Two-dimensional H⁻ in a trap: a moment bootstrap for the energy, and which identities to add

Electrons 1 and 2 move in the xy plane around a fixed nucleus of charge 1. Their distances from it are a and b, and from each other u, and ∇ acts on the coordinates of both. A harmonic trap of frequency 0.5 pulls both towards the nucleus. E is the ground-state energy. In atomic units
  H = −∇²/2 + V, with V = −1/a − 1/b + 1/u + a²/8 + b²/8.
A large variational calculation gives E ≈ −2.02151 (computed). The task is to prove a lower bound without a basis set.

The configurations are |a − b| ≤ u ≤ a + b. The cosines of the triangle's angles at 1, 2 and the nucleus are c₁ = (a² + u² − b²)/(2au), c₂ = (b² + u² − a²)/(2bu) and c = (a² + b² − u²)/(2ab). The lowest state is unique and has no nodes, so it is a function of a, b and u that is symmetric in a and b. With Δ = ∇²,
  |∇a|² = 1, |∇b|² = 1, |∇u|² = 2, ∇a·∇b = 0, ∇a·∇u = c₁, ∇b·∇u = c₂, Δa = 1/a, Δb = 1/b, Δu = 2/u.

Let ψ be the lowest state, ⟨X⟩ the mean of X with weight |ψ|², and g = ∇ ln ψ. For any function f, ⟨f(H − E)⟩ = 0, which after integrating by parts reads
  ⟨f|g|²/2 + f(V − E) − Δf/4⟩ = 0.
For any vector field Y, integrating by parts gives
  ⟨Y·g + div Y/2⟩ = 0,
where div(h∇v) = ∇h·∇v + hΔv. Here Y and ∇f must stay bounded near the charges, have no jumps, and grow at most like a power, so that no boundary term is left. The bootstrap keeps a few of these identities, forgets that they come from a wave function, and allows any probability distribution of the configuration and of g that satisfies them. The bound is the lowest energy of any allowed distribution. An identity that this distribution already satisfies can't improve it alone. One that it violates may not either, if other distributions tie with it. To prove a bound, add the identities with multipliers, so that f and Y become sums, and κ multiplies the virial theorem, ⟨|g|²/2 − V′/2⟩ = 0, where V′ is the derivative of V with respect to a dilation, which multiplies each term by its degree in length. Completing the square in g gives
  ⟨f(V − E) − κV′/2 − Δf/4 + div Y/2 − |Y|²/(2(f + κ))⟩ ≤ 0, provided that f ≥ 0 and f + κ ≥ 0.
So if the function in these brackets is nowhere negative with E₀ in place of E, then (E − E₀)⟨f⟩ ≥ 0, and E ≥ E₀. “Proved” means that this was verified rigorously for all configurations by Bernstein subdivision. Proved bounds are rounded down, and the gaps and their percentages come from the bounds and E as printed. Limits are for ε → 0⁺, and a vanishing probability can still add to a mean that is large there. The distributions are rounded, so they meet even the kept identities only to within about 3% of their terms.

Each round scans a list of 25 simple identities for single additions, taking each f with its matching Y. It also looks for groups, by adding all the identities up to some degree and, if they gain, dropping the least useful in turn. It sets aside additions that gain too little, are numerically doubtful, or would bring more than 8 new identities or 20 in all. Of the rest it keeps the one with the largest estimate of ln(old gap/new gap)/(n + 1), even if another has a better bound. Here n is the number of identities added, and the gap is to the computed E. Any other additions shown are picked afterwards, and only if their bounds are worse and don't nearly tie. The tests on the distributions also come afterwards, and play no part in the choice.

Start with (1) and (2):
  (1) f = 1: ⟨|g|²⟩/2 − ⟨1/a⟩ − ⟨1/b⟩ + ⟨1/u⟩ + ⟨a²⟩/8 + ⟨b²⟩/8 − E = 0.
  (2) Y = ∇a + ∇b: ⟨∇a·g⟩ + ⟨∇b·g⟩ + ⟨1/a⟩/2 + ⟨1/b⟩/2 = 0.
With f = 1 and Y = 2∇a + 2∇b, E ≥ −3.26 is proved, which leaves a gap of 1.2 to the computed E.
The allowed distribution with the lowest energy is about this one (computed), which no wave function has:
  probability 1 at a = 1, b = 1, u = 2 (in line on opposite sides of the nucleus), with g = −2∇a − 2∇b
  probability 6ε at a = 1 + ε, b = ε, u = 1 (electron 2 at the nucleus, in line on the same side of the nucleus), with g = −2∇a − 2∇b

Round 1. Some of the candidate identities, tested on this distribution with E = −3.26:
  (3) f = u: ⟨u|g|²⟩/2 − ⟨1/u⟩/2 + 1 − ⟨u/a⟩ − ⟨u/b⟩ + ⟨a²u⟩/8 + ⟨b²u⟩/8 − E⟨u⟩ = 0.
    Here the left side is 8.00 − 0.25 + 1.00 − 2.00 − 8.00 + 0.25 + 0.25 + 6.52 ≈ 5.77.
  (4) Y = u∇a + u∇b: ⟨u∇a·g⟩ + ⟨u∇b·g⟩ + ⟨c₁ + c₂⟩/2 + ⟨u/a⟩/2 + ⟨u/b⟩/2 = 0.
    Here the left side is −4.00 − 4.00 + 1.00 + 1.00 + 4.00 ≈ −2.00.
  (5) Y = u∇u: ⟨u∇u·g⟩ + 2 = 0.
    Here the left side is −8.00 + 2.00 ≈ −6.00.
  (6) Y = a∇b + b∇a: ⟨b∇a·g⟩ + ⟨a∇b·g⟩ + ⟨a/b⟩/2 + ⟨b/a⟩/2 = 0.
    Here the left side is −2.00 − 2.00 + 3.50 + 0.50 ≈ 0.00.
  (7) Y = ∇u: ⟨∇u·g⟩ + ⟨1/u⟩ = 0.
    Here the left side is −4.00 + 0.50 ≈ −3.50.
  (8) f = a + b: ⟨(a + b)|g|²⟩/2 − ⟨1/a⟩/4 − ⟨1/b⟩/4 − 2 − ⟨a/b⟩ + ⟨a/u⟩ − ⟨b/a⟩ + ⟨b/u⟩ + ⟨a³⟩/8 + ⟨a²b⟩/8 + ⟨ab²⟩/8 + ⟨b³⟩/8 − E⟨a + b⟩ = 0.
    Here the left side is 8.00 − 0.25 − 1.75 − 2.00 − 7.00 + 0.50 − 1.00 + 0.50 + 0.13 + 0.13 + 0.13 + 0.13 + 6.52 ≈ 4.04.
Adding identities to those kept so far would give (computed):
  (7): E ≥ −3.05
  (6): no gain (meaning under about 1% of what is left to gain)
  (3), (4), (5), (6) and (8): E ≥ −2.33
Keep (3), (4), (5), (6) and (8). Leaving one of them out would give, for example (computed):
  (3), (4), (5) and (6) alone: E ≥ −2.74
  (3), (4), (5) and (8) alone: E ≥ −3.03
With f = 1 + 0.5a + 0.5b + 1.93u and Y = (2.25 + 2.5b + 2.4u)∇a + (2.25 + 2.5a + 2.4u)∇b + 0.3u∇u, E ≥ −2.34 is proved, which leaves a gap of 0.32.
The allowed distribution with the lowest energy is about this one (computed), which no wave function has:
  probability 0.501 at a = 0.97, b = 0.19, u = 1.16 (in line on opposite sides of the nucleus), with g = −1.44∇a − 1.95∇b − 0.091∇u
  probability 0.41 at a = 1.04, b = 0.38, u = 0.66 (in line on the same side of the nucleus), with g = −1.6∇a − 2.16∇b − 0.066∇u
  probability 0.089 at a = 0.316, b = 0.036, u = 0.28 (in line on the same side of the nucleus), with g = −1.75∇a − 2.16∇b − 0.049∇u
  probability 0.1ε² at a = ε + ε², b = ε, u = ε² (both at the nucleus, in line on the same side of the nucleus), with g = −2.25∇a − 2.25∇b

Round 2. Some of the candidate identities, tested on this distribution with E = −2.34:
  (9) Y = a∇u + b∇u: ⟨(a + b)∇u·g⟩ + ⟨c₁ + c₂⟩/2 + ⟨a/u⟩ + ⟨b/u⟩ = 0.
    Here the left side is −1.82 + 0.50 + 1.17 + 0.33 ≈ 0.18.
  (10) Y = a∇a + b∇b: ⟨a∇a·g⟩ + ⟨b∇b·g⟩ + 2 = 0.
    Here the left side is −1.50 − 0.53 + 2.00 ≈ −0.03.
  (7) as above.
    Here the left side is −1.59 + 1.47 ≈ −0.12.
  (11) f = u²: ⟨u²|g|²⟩/2 − 2 − ⟨u²/a⟩ − ⟨u²/b⟩ + ⟨u⟩ + ⟨a²u²⟩/8 + ⟨b²u²⟩/8 − E⟨u²⟩ = 0.
    Here the left side is 2.86 − 2.00 − 0.89 − 4.21 + 0.88 + 0.10 + 0.006 + 2.01 ≈ −1.24.
  (12) Y = u²∇u: ⟨u²∇u·g⟩ + 3⟨u⟩ = 0.
    Here the left side is −2.33 + 2.63 ≈ 0.30.
  (13) f = au + bu: ⟨(au + bu)|g|²⟩/2 − ⟨c₁ + c₂⟩/2 − ⟨a/u⟩/2 − ⟨u/a⟩/4 − ⟨b/u⟩/2 − ⟨u/b⟩/4 + ⟨a⟩ − ⟨au/b⟩ − ⟨bu/a⟩ + ⟨b⟩ − 2⟨u⟩ + ⟨a³u⟩/8 + ⟨a²bu⟩/8 + ⟨ab²u⟩/8 + ⟨b³u⟩/8 − E⟨au + bu⟩ = 0.
    Here the left side is 3.60 − 0.50 − 0.58 − 0.23 − 0.16 − 1.12 + 0.94 − 3.93 − 0.22 + 0.25 − 1.75 + 0.10 + 0.03 + 0.008 + 0.002 + 2.50 ≈ −1.06.
  (14) The virial theorem, from ⟨[H, G]⟩ = 0 for the generator G of dilations: ⟨|g|²⟩/2 − ⟨1/a⟩/2 − ⟨1/b⟩/2 + ⟨1/u⟩/2 − ⟨a²⟩/8 − ⟨b²⟩/8 = 0.
    Here the left side is 3.44 − 0.60 − 3.09 + 0.74 − 0.12 − 0.010 ≈ 0.36.
  (15) Y = au∇a + bu∇b: ⟨au∇a·g⟩ + ⟨bu∇b·g⟩ + 2⟨u⟩ + ⟨ac₁⟩/2 + ⟨bc₂⟩/2 = 0.
    Here the left side is −1.35 − 0.44 + 1.75 + 0.47 − 0.03 ≈ 0.40.
Adding identities to those kept so far would give (computed):
  (9): E ≥ −2.33
  (10): no gain
  (7), (11), (12), (13), (14) and (15): E ≥ −2.16
Keep (7), (11), (12), (13), (14) and (15). Leaving one of them out would give, for example (computed):
  (7), (11), (12), (13) and (14) alone: E ≥ −2.28
  (7), (11), (12), (13) and (15) alone: E ≥ −2.21
With f = 1 + 0.74a + 0.74b + 1.2u + 0.35au + 0.35bu − 0.35u², Y = (3.21 + 3.6b + 0.46u + 0.95au)∇a + (3.21 + 3.6a + 0.46u + 0.95bu)∇b + (−0.8 + 0.83u − 0.3u²)∇u and κ = 0.8, E ≥ −2.163 is proved, which leaves a gap of 0.14.

Round 3. Some of the candidate identities:
  (16) Y = au∇b + bu∇a: ⟨bu∇a·g⟩ + ⟨au∇b·g⟩ + ⟨au/b⟩/2 + ⟨bu/a⟩/2 + ⟨ac₂⟩/2 + ⟨bc₁⟩/2 = 0.
  (17) f = a² + b²: ⟨(a² + b²)|g|²⟩/2 − 2 − ⟨a²/b⟩ + ⟨a²/u⟩ − ⟨a⟩ − ⟨b²/a⟩ + ⟨b²/u⟩ − ⟨b⟩ + ⟨a⁴⟩/8 + ⟨a²b²⟩/4 + ⟨b⁴⟩/8 − E⟨a² + b²⟩ = 0.
  (18) Y = a²∇b + b²∇a: ⟨b²∇a·g⟩ + ⟨a²∇b·g⟩ + ⟨a²/b⟩/2 + ⟨b²/a⟩/2 = 0.
  (19) Y = ab∇a + ab∇b: ⟨ab∇a·g⟩ + ⟨ab∇b·g⟩ + ⟨a⟩ + ⟨b⟩ = 0.
  (20) Y = a²∇a + b²∇b: ⟨a²∇a·g⟩ + ⟨b²∇b·g⟩ + 3⟨a⟩/2 + 3⟨b⟩/2 = 0.
Adding identities to those kept so far would give (computed):
  (16), (17), (18) and (19): E ≥ −2.114
  (10): no gain
  (19): no gain
  (20): no gain
Keep (16), (17), (18) and (19). Leaving one of them out would give, for example (computed):
  (16), (17) and (18) alone: E ≥ −2.117
  (16), (17) and (19) alone: E ≥ −2.156
With f = 1 + 0.52a + 0.52b + 1.043u + 0.56a² + 0.7au + 0.56b² + 0.7bu − 0.87u², Y = (3.384 + 2.84b + 0.4u + 0.3ab + 1.9au + 2.5b² − 1.6bu)∇a + (3.384 + 2.84a + 0.4u + 2.5a² + 0.3ab − 1.6au + 1.9bu)∇b + (−0.97 + 0.69u − 0.46u²)∇u and κ = 1, E ≥ −2.117 is proved, which leaves a gap of 0.095.
One more round was tried, but did not end in a better proved bound.

With 17 identities, the gap is 7.7% of the first one.